Forces and potentials from energy bounds for ¹A′ and ³A′ in BLiH⁷⁺ (isosceles triangle with apex angle 120°, R = 0.8 bohr)

Two electrons move in the continuum around fixed nuclei: B and Li are each a distance R from H, at an angle of 120°, where R = 0.8. In atomic units Ĥ = h₁ + h₂ + 1/r₁₂, with h = −∇²/2 − 5/r_B − 1/r_H − 3/r_Li. Energies omit the nuclear repulsion, 3/0.8 + 5/0.8 + 15/1.3856 ≈ 20.83. The point group is Cs, with B at (0.54, 0, 0), H at (−0.18, −0.34, 0) and Li at (−0.84, 0.11, 0). In each of the sectors ¹A′ (totally symmetric) and ³A′, the levels are E₀ ≤ E₁ ≤ …, with each multiplet counted once. What does an enclosure of E₀ prove about the exact state?

Bounds are rounded outwards (lower ones and ρ down, upper ones up), and the factor 2λ + 2c − s is rounded up. Relative widths come from the printed numbers.

Certified lower bounds on the levels of h include −15.967 (1a′), −9.704 (2a′), −6.775 (3a′) and −6.108 (4a′). Their sums bound the levels of Ĥ, as the repulsion is positive. Bazley's projection, 1/r₁₂ ≥ (Q r₁₂ Q)⁻¹ with Q spanned by the pairs of 34 orbitals, restores part of it:

sector | some low configurations without repulsion | Bazley's E₀ ≥ | Bazley's E₁ ≥
¹A′ | (1a′)² −31.934, 1a′ 2a′ −25.671, 1a′ 3a′ −22.742 | −29.275 | −24.775
³A′ | 1a′ 2a′ −25.671, 1a′ 3a′ −22.742, 1a′ 4a′ −22.075 | −24.832 | −21.668

A normalized ψ of K correlated Gaussians has λ = ⟨Ĥ⟩ and r = (Ĥ − λ)ψ. Even with half its kinetic energy, h is certified to stay above −32. So with T the electrons' kinetic energy and any s > 0, Ĥ + c ≥ (T + s)/2 for c = 64 + s/2. Given ρ ≤ E₁ and μ ≥ ⟨r|(Ĥ + c)⁻¹|r⟩, the weighted Temple inequality bounds λ − E₀ by ε = μ(ρ + c)/(ρ − λ). Where Bazley's bound on E₀ is closer, ε is the distance to that. The part χ of ψ orthogonal to the exact state lies above ρ and has ⟨χ|Ĥ − E₀|χ⟩ ≤ ε, so ‖χ‖² ≤ b = ε/(ρ − λ) and ⟨χ|T|χ⟩ ≤ τ = 2ε + (2λ + 2c − s)b. By hydrogen's inequality ⟨χ|1/r|χ⟩ ≤ ‖χ‖‖∇χ‖, its 1/r₁₂ is at most √(bτ), and its Σ1/r over both electrons twice that. For an operator A ≥ 0, √⟨A⟩ obeys the triangle inequality, so the exact mean lies between the two values (√⟨ψ|A|ψ⟩ ± √⟨χ|A|χ⟩)², once the larger is divided by 1 − b. Each step is rounded outwards, with μ covering the rounding of λ, and each ± has one more unit in its last digit for the rounding of the root before it.

¹A′ has ρ = −24.775, s = 20 and c = 74. Some smaller bases give:

K | λ | μ | ε | b | τ | √(T in ψ) ± √τ | exact T
32 | −28.9663 | 0.00196 | 0.0231 | 0.00552 | 0.433 | 4.661 ± 0.660 | [16, 29]
64 | −28.96715 | 0.000178 | 0.00210 | 0.000501 | 0.0394 | 4.661 ± 0.200 | [19.9, 23.7]
128 | −28.967216 | 1.59×10⁻⁵ | 0.000187 | 4.47×10⁻⁵ | 0.00351 | 4.6608 ± 0.0594 | [21.1, 22.3]

At K = 256 (58 s), λ = −28.9672219 and μ = 2.68×10⁻⁶. Rounding up, ε = 0.0000315, b = 0.0000315/4.1922219 = 7.52×10⁻⁶, τ = 2·0.0000315 + 70.07·7.52×10⁻⁶ = 0.000590 and √(bτ) = 6.67×10⁻⁵.

A | mean in ψ | its root ± √(bound in χ) | exact mean | relative width
T | 21.72289 | 4.6608 ± 0.0244 | [21.49, 21.96] | 2.2%
1/r₁₂ | 2.774646 | 1.66573 ± 0.00818 | [2.747, 2.802] | 2.0%
Σ1/r_B | 9.27433 | 3.0454 ± 0.0117 | [9.20, 9.35] | 1.6%
Σ1/r_H | 2.61637 | 1.6175 ± 0.0117 | [2.578, 2.655] | 2.9%
Σ1/r_Li | 1.49224 | 1.2216 ± 0.0117 | [1.463, 1.522] | 4.0%

³A′ has ρ = −21.668, s = 20 and c = 74. Some smaller bases give:

K | λ | μ | ε | b | τ | √(T in ψ) ± √τ | exact T
32 | −24.782 | 0.00624 | 0.050 | 0.0161 | 1.37 | 4.15 ± 1.19 | [8, 29]
64 | −24.7852 | 0.000775 | 0.0131 | 0.00421 | 0.357 | 4.148 ± 0.599 | [12, 23]
128 | −24.78551 | 9.42×10⁻⁵ | 0.00159 | 0.000511 | 0.0433 | 4.148 ± 0.210 | [15.5, 19.1]

At K = 256 (51 s), λ = −24.785547 and μ = 1.65×10⁻⁵. Rounding up, ε = 0.000277, b = 0.000277/3.117547 = 8.89×10⁻⁵, τ = 2·0.000277 + 78.43·8.89×10⁻⁵ = 0.00753 and √(bτ) = 0.000819.

A | mean in ψ | its root ± √(bound in χ) | exact mean | relative width
T | 17.20859 | 4.1483 ± 0.0869 | [16.4, 18.0] | 9.3%
1/r₁₂ | 0.83014 | 0.9111 ± 0.0288 | [0.77, 0.89] | 14%
Σ1/r_B | 5.86063 | 2.4209 ± 0.0406 | [5.66, 6.06] | 6.8%
Σ1/r_H | 2.78904 | 1.6700 ± 0.0406 | [2.65, 2.93] | 10%
Σ1/r_Li | 3.57736 | 1.8914 ± 0.0406 | [3.42, 3.74] | 8.9%

The total energy E is E₀ ∈ [λ − ε, λ] plus the centres' own [20.8253, 20.8254]. The virial theorem gives the force on a uniform stretch, −R dE/dR = E + ⟨T⟩:

state | E | E + ⟨T⟩ | dE/dR | the frame tends to
¹A′ | [−8.1420, −8.1418] | [13.3480, 13.8182] | [−17.28, −16.68] | expand
³A′ | [−3.9606, −3.9601] | [12.4394, 14.0399] | [−17.6, −15.5] | expand

The exact means are ordered (with overlapping ones in braces) as follows.
T: ³A′ < ¹A′
1/r₁₂: ³A′ < ¹A′
Σ1/r_B: ³A′ < ¹A′
Σ1/r_H: {¹A′, ³A′}
Σ1/r_Li: ¹A′ < ³A′